Completing the square for a three-term power-law potential in three dimensions

(a) A particle in three dimensions has H = −∇² + V with V = r³/4 + 9r − 4/r (ħ²/2m = 1). E₀ is its lowest energy. Bound E₀ from below by factorizing H, and from above by a trial state.
(b) E₀ is its lowest energy with angular momentum ℓ = 2. The rest is as in (a).
(c) E₀ is its lowest energy with angular momentum ℓ = 3. The rest is as in (a).

Bounds are rounded outwards (lower ones down, upper ones up). Gaps, and the percentages by which bounds miss, come from the rounded numbers as printed.

(a) The ground state has no node, so work among radial states. Here ∇²ψ = ψ″ + 2ψ′/r, with weight r².

For real W(r), integrating ‖ψ′ + Wψ‖² by parts gives H = A†A + U, with A = d/dr + W and U = V + div W − W², where div W = W′ + 2W/r (it is enough to treat ψ that vanish near r = 0). As A†A ≥ 0, E₀ ≥ inf U, and a number lies under U if the difference can be written with no negative term.

With W = a, U = r³/4 + 9r − a² + (2a − 4)/r, and inf U is largest near a = 2.65. For W = 5/2,
  div W = 5/r and W² = 25/4
  U = r³/4 + 9r − 25/4 + 1/r
  r(U + 1/4) = r⁴/4 + 9r² − 6r + 1 = 9(r − 1/3)² + r⁴/4 ≥ 0
so E₀ ≥ −1/4 = −0.25.

With W = br + a, U = r³/4 − b²r² + (9 − 2ab)r + 3b − a² + (2a − 4)/r, and inf U is largest near a = 2.15 and b = 1.30. For W = 13r/10 + 32/15,
  div W = 39/10 + 64/(15r) and W² = 169r²/100 + 416r/75 + 1024/225
  U = r³/4 − 169r²/100 + 259r/75 − 293/450 + 4/(15r)
  r(U − 121/108) = r⁴/4 − 169r³/100 + 259r²/75 − 4783r/2700 + 4/15 = (r − 1/3)²[(1/4)(r − 457/150)² + 6851/90000] + (1/75)(r − 1/6)² ≥ 0
so E₀ ≥ 121/108 > 1.120.

Upper bound. The mean energy of any trial state is at least E₀. The state ψ = e^(−ar) has ⟨rⁿ⁺¹⟩/⟨rⁿ⟩ = (n + 3)/(2a), and kinetic energy a². So ⟨H⟩ = a² + 15/(8a³) + 27/(2a) − 4a, which has a minimum near a = 2.86, and a = 3 gives E₀ ≤ 9 + 5/72 + 9/2 − 12 = 113/72 < 1.570.

A more flexible state does better. Take ψ = (1 + 8r/3)φ with φ = e^(−4r), so that ψ′/φ = −32r/3 − 4/3. Averaging over the normalized φ², ⟨rⁿ⁺¹⟩/⟨rⁿ⟩ = (n + 3)/8, so ⟨1/r⟩ = 4, ⟨r⟩ = 3/8, ⟨r²⟩ = 3/16, ⟨r³⟩ = 15/128, ⟨r⁴⟩ = 45/512 and ⟨r⁵⟩ = 315/4096. Then
  norm = ⟨64r²/9 + 16r/3 + 1⟩ = 4/3 + 2 + 1 = 13/3
  kinetic = ⟨1024r²/9 + 256r/9 + 16/9⟩ = 64/3 + 32/3 + 16/9 = 304/9
  potential = ⟨16r⁵/9 + 4r⁴/3 + 257r³/4 + 48r² − 175r/9 − 64/3 − 4/r⟩ = 35/256 + 15/128 + 3855/512 + 9 − 175/24 − 64/3 − 16 = −14255/512
and E₀ ≤ (304/9 − 14255/512)/(13/3) = 27353/19968 < 1.370.

So 1.120 ≤ E₀ ≤ 1.370, a gap of 3.1% of the kinetic energy (7.94). Numerically (uncertified) E₀ ≈ 1.3532. On the same scale the lower bounds −0.250 and 1.120 miss it by 20% and 2.9%, and the upper bounds 1.570 and 1.370 by 2.7% and 0.21%. In the numerical state, and for the last W, ⟨A†A⟩ makes up 1% of E₀ − 121/108 and ⟨U − 121/108⟩ the other 99%.

(b) Writing ψ = r²Yf(r), with Y a spherical harmonic, makes f a radial function in 7 dimensions, with ∇²f = f″ + 6f′/r and weight r⁶.

For real W(r), integrating ‖f′ + Wf‖² by parts gives H = A†A + U, with A = d/dr + W and U = V + div W − W², where div W = W′ + 6W/r (it is enough to treat f that vanish near r = 0).

With W = a, U = r³/4 + 9r − a² + (6a − 4)/r, and inf U is largest near a = 2.70. For W = 3,
  div W = 18/r and W² = 9
  U = r³/4 + 9r − 9 + 14/r
  r(U − 83/6) = r⁴/4 + 9r² − 137r/6 + 14 = r(r − 1)²(r/4 + 1/2) + (175/18)(r − 6/5)² + r²/36 ≥ 0
so E₀ ≥ 83/6 > 13.833.

With W = br + a, U = r³/4 − b²r² + (9 − 2ab)r + 7b − a² + (6a − 4)/r, and inf U is largest near a = 1.10 and b = 1.43. For W = 43r/30 + 11/10,
  div W = 301/30 + 33/(5r) and W² = 1849r²/900 + 473r/150 + 121/100
  U = r³/4 − 1849r²/900 + 877r/150 + 2647/300 + 13/(5r)
  r(U − 309/20) = r⁴/4 − 1849r³/900 + 877r²/150 − 497r/75 + 13/5 = (1/4)(r² − 1849r/450 + 16/5)² + (3481/202500)(r − 90/59)² + 283r²/32400 ≥ 0
so E₀ ≥ 309/20 = 15.45.

Upper bound. The state f = e^(−a²r²/2) has ⟨rⁿ⁺²⟩/⟨rⁿ⟩ = (n + 7)/(2a²) and ⟨r⟩ = 16/(5√π·a), and kinetic energy 7a²/2. So ⟨H⟩ = 7a²/2 + 16/(5√π·a³) + 144/(5√π·a) − 64a/(15√π), which has a minimum near a = 1.51, and a = 3/2 gives E₀ ≤ 63/8 + 128/(135√π) + 96/(5√π) − 32/(5√π) < 15.632.

So 15.450 ≤ E₀ ≤ 15.632, a gap of 2.3% of the kinetic energy (8.02). Numerically (uncertified) E₀ ≈ 15.5653. On the same scale the lower bounds 13.833 and 15.450 miss it by 22% and 1.4%, and the upper by 0.83%. In the numerical state, and for the last W, ⟨A†A⟩ makes up 2% of E₀ − 309/20 and ⟨U − 309/20⟩ the other 98%.

(c) Writing ψ = r³Yf(r), with Y a spherical harmonic, makes f a radial function in 9 dimensions, with ∇²f = f″ + 8f′/r and weight r⁸.

For real W(r), integrating ‖f′ + Wf‖² by parts gives H = A†A + U, with A = d/dr + W and U = V + div W − W², where div W = W′ + 8W/r (it is enough to treat f that vanish near r = 0).

With W = a, U = r³/4 + 9r − a² + (8a − 4)/r, and inf U is largest near a = 2.93. For W = 3,
  div W = 24/r and W² = 9
  U = r³/4 + 9r − 9 + 20/r
  r(U − 37/2) = r⁴/4 + 9r² − 55r/2 + 20 = (r − 3/2)²(r²/4 + 3r/4 + 791/272) + (529/68)(r − 121/92)² ≥ 0
so E₀ ≥ 37/2 = 18.5.

Upper bound. The state f = e^(−a²r²/2) has ⟨rⁿ⁺²⟩/⟨rⁿ⟩ = (n + 9)/(2a²) and ⟨r⟩ = 128/(35√π·a), and kinetic energy 9a²/2. So ⟨H⟩ = 9a²/2 + 32/(7√π·a³) + 1152/(35√π·a) − 128a/(35√π), which has a minimum near a = 1.43, and a = 7/5 gives E₀ ≤ 441/50 + 4000/(2401√π) + 1152/(49√π) − 128/(25√π) < 20.14.

So 18.50 ≤ E₀ ≤ 20.14, a gap of 18% of the kinetic energy (9.28). Numerically (uncertified) E₀ ≈ 20.080. On the same scale the lower bound misses it by 17%, and the upper by 0.65%. In the numerical state, ⟨A†A⟩ makes up 19% of E₀ − 37/2 and ⟨U − 37/2⟩ the other 81%.